Choosing moments to bound the energy of 1,4-dihydro-1,4-azaborine in the Hubbard model

The molecule is C₄H₆BN, with the SMILES B1C=CNC=C1. Its six heavy atoms, numbered in that order, have one π orbital each, and the six bonds are 1–2–3–4–5–6 and 1–6. The Hamiltonian is H = −t Σ hᵢⱼ + Σ εᵢnᵢ + U Σ nᵢ↑nᵢ↓, where hᵢⱼ = Σσ (c†ᵢσ cⱼσ + h.c.) hops along a bond. Here t = 1 and U = 2, so energies are in units of t. The site energy εᵢ is 2 on boron 1, −2.5 on nitrogen 4, and 0 elsewhere.

E₀ is the lowest energy of this finite lattice model with six π electrons. Which of 11 families of constraints raise a lower bound on it most cheaply?

Bounds are rounded outwards (lower ones down, upper ones up). Unless stated otherwise, gaps and percentages come from the printed numbers.

The Hückel levels are −3.202, −1.061, −1, 0.937, 1 and 2.827, so six free electrons close a shell below a gap of 1.937, at a total of −10.53. With the interaction, the best determinant found gives E₀ ≤ −7.01552, and a Lanczos vector of spin 0 over 400 determinants gives E₀ ≤ −7.32272. Their difference, 0.30720, serves as the correlation energy.

A ground state makes the matrix ⟨A†B⟩ positive semidefinite for A, B in any list of operators, and has ⟨A†(Σnᵢ − 6)⟩ = 0, so the least ⟨H⟩ under these conditions is a lower bound. The first list has 1, cᵢσ, nᵢ, nᵢ↑nᵢ↓, cᵢ↑cᵢ↓, the spins Sᵢ and their adjoints. Averaging over spin rotations and the symmetry (2↔6, 3↔5) leaves 69 unknown moments, and the bound is −9.14172. No state has the optimal moments found. They make atom 2 empty, single and double with probabilities p₀ = 0.000, p₁ = 1.000 and p₂ = 0.000, for which Cauchy–Schwarz limits √(⟨h₁₂⟩² + ⟨h₂₃⟩²) to √(8p₁)(√p₀ + √p₂) = 0.00, yet they have √(1.097² + 1.501²) = 1.86.

At atom 1 the equations of motion are
  [c₁↑, H] = 2c₁↑ − c₂↑ − c₆↑ + 2n₁↓c₁↑,
  [n₁↓c₁↑, H] = 4n₁↓c₁↑ − (n₁↓c₂↑ − S⁻₁c₂↓ + c†₂↓c₁↑c₁↓) − (n₁↓c₆↑ − S⁻₁c₆↓ + c†₆↓c₁↑c₁↓).
They suggest some of these 11 candidates, each taken together with adjoints, spin-rotated images and i ↔ j:
- Hubbard operators: nᵢ↓cᵢ↑ on the 6 atoms
- bond hops: c†ᵢσ cⱼσ′ on the 6 bonds
- bond pairs: cᵢσ cⱼσ′ on the 6 bonds
- spin-dressed electrons: Sᶻᵢcⱼ↑ + S⁻ᵢcⱼ↓ on the 6 bonds
- charge-dressed electrons: nᵢcⱼ↑ on the 6 bonds
- pair-dressed holes: c†ⱼ↓cᵢ↑cᵢ↓ on the 6 bonds
- assisted hops: Σσ (nᵢ,−σ − ½)c†ᵢσ cⱼσ on the 6 bonds
- spin-dressed Hubbard operators: Sᶻᵢ(nⱼ↓ − ½)cⱼ↑ + S⁻ᵢ(nⱼ↑ − ½)cⱼ↓ on the 6 bonds
- distant spin dressings: Sᶻᵢcₖ↑ + S⁻ᵢcₖ↓ on the 6 pairs i, k two bonds apart
- three-site density matrices: ρ ⪰ 0 on the 6 connected triples
- four-site density matrices: ρ ⪰ 0 on the 6 connected sets of four

Each round tries every candidate left. The table gives the share of the remaining gap that it closes, and in brackets the moments that it adds. Of those that close at least 2% and a third of the round's largest share, the best per added moment is kept. A row ends when its family is kept. We stop after six rounds. Figures for sets whose bounds aren't printed use unrounded values.

candidate | round 1 | round 2 | round 3 | round 4 | round 5 | round 6
Hubbard operators | 93% (25)
bond hops | 84% (74) | 3% (68) | 1% (58) | 4% (46) | 5% (46) | 3% (32)
bond pairs | 41% (36) | 0% (30) | 0% (26) | 0% (26) | 0% (26) | 0% (16)
spin-dressed electrons | 0% (64) | 63% (79)
charge-dressed electrons | 54% (64) | 32% (79) | 27% (117) | 25% (145) | 19% (187) | 32% (149)
pair-dressed holes | 55% (59) | 11% (77) | 11% (115) | 16% (141) | 9% (183) | 35% (141)
assisted hops | 42% (133) | 0.2% (120) | 1% (120) | 1% (120) | 1% (108) | 0% (62)
spin-dressed Hubbard operators | 0% (76) | 28% (79) | 35% (103) | 55% (145)
distant spin dressings | 0% (64) | 9% (72) | 46% (114)
three-site density matrices | 81% (239) | 48% (220) | 28% (184) | 40% (172) | 39% (136)
four-site density matrices | 99% (2465) | 97% (2440) | 96% (2368) | 94% (2302) | 89% (2200) | 82% (2064)

round | added | moments | largest block | seconds for the kept set | E₀ ≥ | gap/correlation energy
1 | Hubbard operators | 94 | 8 | 0.1 | −7.44728 | 41%
2 | spin-dressed electrons | 173 | 14 | 0.1 | −7.36901 | 15%
3 | distant spin dressings | 287 | 20 | 0.4 | −7.34780 | 8.2%
4 | spin-dressed Hubbard operators | 432 | 26 | 0.6 | −7.33401 | 3.7%
5 | three-site density matrices | 568 | 26 | 0.8 | −7.32966 | 2.3%
6 | pair-dressed holes | 709 | 32 | 1.7 | −7.32724 | 1.5%

The spin-dressed electrons work together with the Hubbard operators: they raise the bound by under 0.001 in round 1, but by 0.07827 in round 2. Once the Hubbard operators are in, the gain from four-site density matrices falls from 1.793 to 0.121. Leaving one family out of the final set multiplies its gap by 5.3 (Hubbard operators), 4.5 (spin-dressed electrons), 3.8 (distant spin dressings), 2.1 (spin-dressed Hubbard operators), 2.3 (three-site density matrices) and 1.54 (pair-dressed holes).

Here are some uncertified moments of the optima found, beside the symmetry-averaged trial state's. Spin correlations are left out where the energy needn't fix them yet.

moment | round 1 | round 2 | round 6 | trial state
⟨n₁⟩ | 0.414 | 0.419 | 0.410 | 0.409
⟨n₂⟩ | 1.057 | 1.068 | 1.069 | 1.070
⟨n₃⟩ | 0.917 | 0.900 | 0.899 | 0.898
⟨n₄⟩ | 1.637 | 1.645 | 1.654 | 1.655
⟨n₁↑n₁↓⟩ | 0.020 | 0.023 | 0.024 | 0.025
⟨n₂↑n₂↓⟩ | 0.188 | 0.210 | 0.218 | 0.219
⟨n₃↑n₃↓⟩ | 0.120 | 0.128 | 0.134 | 0.135
⟨n₄↑n₄↓⟩ | 0.649 | 0.662 | 0.671 | 0.673
⟨h₁₂⟩ | 0.995 | 0.996 | 0.983 | 0.981
⟨h₂₃⟩ | 1.431 | 1.471 | 1.497 | 1.501
⟨h₃₄⟩ | 0.950 | 0.941 | 0.927 | 0.924
⟨S₁·S₂⟩ | – | −0.124 | −0.116 | −0.115
⟨S₂·S₃⟩ | – | −0.323 | −0.329 | −0.329
⟨S₃·S₄⟩ | – | −0.108 | −0.101 | −0.100

The mean occupations per one-electron orbital, each rounded on its own, are:

level | round 1 | round 2 | round 6 | trial state
−3.202 | 1.984 | 1.978 | 1.978 | 1.977
−1.061 | 1.901 | 1.945 | 1.945 | 1.946
−1.000 | 1.892 | 1.905 | 1.927 | 1.930
0.937 | 0.100 | 0.054 | 0.054 | 0.053
1.000 | 0.108 | 0.092 | 0.071 | 0.068
2.827 | 0.016 | 0.025 | 0.026 | 0.027

With the multipliers checked in interval arithmetic, the families kept give −7.32724 ≤ E₀ ≤ −7.32272.